How strongly can electrons and light ions of charge 2 bind?

Electrons of charge −1 and principal masses 1, 1 and 5 neutralize ions of charge 2 and principal masses 50, 50 and 150, in three dimensions, with Coulomb forces, in Hartree units. Both are fermions, whose numbers of flavours (spins and valleys, electrons first) are (4, 8), (6, 4), (8, 2), (12, 1) or (12, 2). We bound e, the least energy per ion over all numbers of particles.

The ratios of lower to upper bounds come from the printed numbers, and are rounded up.

Freeze one species, and let the other, with ν flavours and density ρ, move among them. By the Lieb–Thirring inequality its kinetic energy is at least K∫ρ^(5/3), with K = 0.3(6π²/(1.456ν))^(2/3)/m, where the geometric mean mass m is 1.71 for electrons and 72.12 for ions. Each step is rounded to the safe side.

Baxter's inequality bounds the whole Coulomb energy by −pΣ1/Dᵢ, Dᵢ being a moving particle's distance to the nearest frozen one, and p = 5 for electrons or 8 for ions. Add and subtract μ for each moving particle. Minimizing over ρ, the well (p/r − μ)₊ around each frozen particle costs at most w/√μ, with w = (π²/2)(0.6/K)^(3/2)p³. So e ≥ −2μ − w/√μ for electrons, and −μ − 2w/√μ for ions.

Flavours | (4, 8) | (6, 4) | (8, 2) | (12, 1) | (12, 2)
electrons move: K | 0.8234 | 0.6283 | 0.5187 | 0.3958 | 0.3958
w | 383.7 | 575.7 | 767.5 | 1152 | 1152
best μ | 21.0 | 27.5 | 33.3 | 43.6 | 43.6
e ≥ | −126 | −165 | −200 | −262 | −262
ions move: K | 0.01229 | 0.01952 | 0.03099 | 0.04919 | 0.03099
w | 861865 | 430574 | 215246 | 107635 | 215246
best μ | 9060 | 5700 | 3590 | 2260 | 3590
e ≥ | −27170 | −17107 | −10775 | −6789 | −10775

Thomas–Fermi theory keeps the screening. By Teller's theorem its molecules lie above their separate atoms. For an atom of charge z, any screened potential zχ(br)/r with χ(0) = 1 gives E ≥ −1.6π(0.6/K)^(3/2)z^(5/2)I/√b − z²bJ/2, with I = ∫χ^(5/2)dy/√y and J = ∫χ′²dy. The best b turns that into −cz^(7/3)/K.

χ(y) | I, a Beta function | J | c ≤
(1 − y)⁴, cut at 1 | B(1/2, 11) = 0.5405 | 16/7 | 2.309
(1 − y)⁸, cut at 1 | B(1/2, 21) = 0.3891 | 64/15 | 2.283
(1 + y)^(−3/2) | B(1/2, 13/4) = 1.022 | 9/16 | 2.212
(1 + y)^(−5) | B(1/2, 12) = 0.5170 | 25/11 | 2.237

By the Lieb–Oxford inequality, exchange and correlation gain at most 1.64∫ρ^(4/3). A share x of the kinetic energy caps that at 1.64²/(4xK) for each moving particle (all for unit charge; moving ions have z = 1/2, and 16 times the energy). So e ≥ −a/(1 − x) − s/x, which at best is −(√a + √s)², with the atoms' a = 11.15/K and s = 1.3448/K for electrons, and 14.05/K and 10.7584/K for ions. Finally, split H = (T₁ + θV) + (T₂ + (1 − θ)V) to use both kinetic energies. Bounds −A and −B go with the coupling's square, so e ≥ −θ²A − (1 − θ)²B, or −AB/(A + B) at best.

Flavours | (4, 8) | (6, 4) | (8, 2) | (12, 1) | (12, 2)
electrons move: a | 13.55 | 17.75 | 21.50 | 28.18 | 28.18
s | 1.634 | 2.141 | 2.593 | 3.398 | 3.398
e ≥ | −24.6 | −32.3 | −39.1 | −51.2 | −51.2
ions move: a | 1144 | 719.8 | 453.4 | 285.7 | 453.4
s | 875.4 | 551.2 | 347.2 | 218.8 | 347.2
e ≥ | −4021 | −2531 | −1595 | −1005 | −1595
electrons' θ, by Teller | 0.994 | 0.99 | 0.98 | 0.95 | 0.97
e ≥, both, by Baxter | −126 | −164 | −197 | −253 | −256
e ≥, both, by Teller | −24.5 | −31.9 | −38.2 | −48.8 | −49.7

From above, distant atoms with two electrons in one spherical 1s orbital and the direction-averaged reduced mass 450/337 give e ≤ −3.802. Fermi seas at ion density n give tn^(2/3) − un^(1/3), or −u²/(4t) at best.

Flavours | (4, 8) | (6, 4) | (8, 2) | (12, 1) | (12, 2)
t, kinetic | 3.375 | 2.588 | 2.156 | 1.678 | 1.655
u, exchange | 3.211 | 3.505 | 3.987 | 4.595 | 3.847
e ≤, seas | −0.763 | −1.18 | −1.84 | −3.14 | −2.23
best lower/best upper | 6.45 | 8.40 | 10.1 | 12.9 | 13.1

So the matter is stable, and its binding is known to within a factor that runs from 6.45 to 13.1.